Eleven impenetrable particles of unequal masses

Point particles of masses 1, 6, 3, 6, 6, 1, 6, 6, 1, 1 and 6 keep that order in a hard box of length 1. H = −Σ(1/mᵢ)∂ᵢ², and ψ vanishes at every contact, so this is a billiard in an 11-simplex. Bound its ground energy E, in units of π².

Bounds are rounded outwards (lower ones down, upper ones up). Percentages come from the printed bounds.

Equal masses m are free fermions with E = 506/m, and adding mass lowers E, so 253/3 ≤ E ≤ 506.

Let s₀, …, s₁₁ be the gaps. Their product φ is positive, and its local energy Hφ/φ, whose minimum is a lower bound (Barta), is 2/(s₀s₁) + 1/(3s₁s₂) + 2/(3s₂s₃) + 1/(3s₃s₄) + 1/(3s₄s₅) + 2/(s₅s₆) + 1/(3s₆s₇) + 1/(3s₇s₈) + 2/(s₈s₉) + 2/(s₉s₁₀) + 1/(3s₁₀s₁₁). Apply AM–GM with the weights (8, 2, 5, 3, 2, 7, 2, 3, 6, 6, 3)/47. The resulting monomial is least at s = (8, 10, 7, 8, 5, 9, 9, 5, 9, 12, 9, 3)/94, so π²E ≥ 8×47³/(3³·5¹⁰·6¹²·7¹⁴·8²⁴·9³⁶·10¹⁰·12¹⁸·15⁵·18⁹)^(1/47), or E ≥ 129.3.

Dropping the kinetic energy of every (k + 1)-th particle turns it into a wall that may stand anywhere. A block between walls costs e/length², and by Hölder the blocks together cost at least (Σ∛e)³. Unequal blocks are triangles and tetrahedra, certified by finite elements. Their e and all cube roots are rounded down.

k | frozen particles | blocks' masses and e | cost
1 | 1, 3, 5, 7, 9, 11 | (6) 1/6; (6) 1/6; (1) 1; (6) 1/6; (1) 1 | (0.550 + 0.550 + 1 + 0.550 + 1)³ ≥ 48.62
1 | 2, 4, 6, 8, 10 | (1) 1; (3) 1/3; (6) 1/6; (6) 1/6; (1) 1; (6) 1/6 | (1 + 0.693 + 0.550 + 0.550 + 1 + 0.550)³ ≥ 81.91
2 | 1, 4, 7, 10 | (6, 3) 1.214; (6, 1) 2.475; (6, 1) 2.475; (6) 1/6 | (1.066 + 1.352 + 1.352 + 0.550)³ ≥ 80.62
2 | 2, 5, 8, 11 | (1) 1; (3, 6) 1.214; (1, 6) 2.475; (1, 1) 5 | (1 + 1.066 + 1.352 + 1.709)³ ≥ 134.7
2 | 3, 6, 9 | (1, 6) 2.475; (6, 6) 5/6; (6, 6) 5/6; (1, 6) 2.475 | (1.352 + 0.941 + 0.941 + 1.352)³ ≥ 96.44
3 | 1, 5, 9 | (6, 3, 6) 2.964; (1, 6, 6) 5.220; (1, 6) 2.475 | (1.436 + 1.734 + 1.352)³ ≥ 92.46
3 | 2, 6, 10 | (1) 1; (3, 6, 6) 3.054; (6, 6, 1) 5.220; (6) 1/6 | (1 + 1.450 + 1.734 + 0.550)³ ≥ 106.0
3 | 3, 7, 11 | (1, 6) 2.475; (6, 6, 1) 5.220; (6, 1, 1) 8.718 | (1.352 + 1.734 + 2.058)³ ≥ 136.1
3 | 4, 8 | (1, 6, 3) 6.416; (6, 1, 6) 4.941; (1, 1, 6) 8.718 | (1.858 + 1.703 + 2.058)³ ≥ 177.4

Each particle moves in k of its k + 1 rows, so E ≥ 48.62 + 81.91 ≥ 130.5, E ≥ (80.62 + 134.7 + 96.44)/2 ≥ 155.8 and E ≥ (92.46 + 106.0 + 136.1 + 177.4)/3 ≥ 170.6. From above, try Πsᵃ, with a power a for each gap.

gap | adjacent Σ1/m | a | Σ(1/m)/(2a − 1) | mean s
s₀ | 1 | 3/2 | 1/2 | 4/48.5 = 0.082
s₁ | 1 + 1/6 = 7/6 | 7/4 | 7/15 | 4.5/48.5 = 0.093
s₂ | 1/6 + 1/3 = 1/2 | 5/4 | 1/3 | 3.5/48.5 = 0.072
s₃ | 1/3 + 1/6 = 1/2 | 5/4 | 1/3 | 3.5/48.5 = 0.072
s₄ | 1/6 + 1/6 = 1/3 | 5/4 | 2/9 | 3.5/48.5 = 0.072
s₅ | 1/6 + 1 = 7/6 | 7/4 | 7/15 | 4.5/48.5 = 0.093
s₆ | 1 + 1/6 = 7/6 | 7/4 | 7/15 | 4.5/48.5 = 0.093
s₇ | 1/6 + 1/6 = 1/3 | 5/4 | 2/9 | 3.5/48.5 = 0.072
s₈ | 1/6 + 1 = 7/6 | 7/4 | 7/15 | 4.5/48.5 = 0.093
s₉ | 1 + 1 = 2 | 2 | 2/3 | 5/48.5 = 0.103
s₁₀ | 1 + 1/6 = 7/6 | 7/4 | 7/15 | 4.5/48.5 = 0.093
s₁₁ | 1/6 | 1 | 1/6 | 3/48.5 = 0.062

With Σ(2a + 1) = 48.5 and the fourth column's sum, Dirichlet's integral gives π²E ≤ 47.5×46.5×(43/9)/4. A polynomial factor improves on it:

degree | terms | E ≤ | excess over 177.4 | time
0 | 1 | 267.4 | 51% | 8 ms
1 | 12 | 261.2 | 47% | 9 ms
2 | 78 | 239.8 | 35% | 20 ms
3 | 364 | 233.3 | 32% | 0.3 s

So 177.4 ≤ E ≤ 233.3, where the lower bound is the cost of freezing particles 4 and 8, since each row is a bound by itself. The last trial state has the mean gaps (0.088, 0.094, 0.072, 0.071, 0.064, 0.094, 0.094, 0.064, 0.096, 0.114, 0.096, 0.053).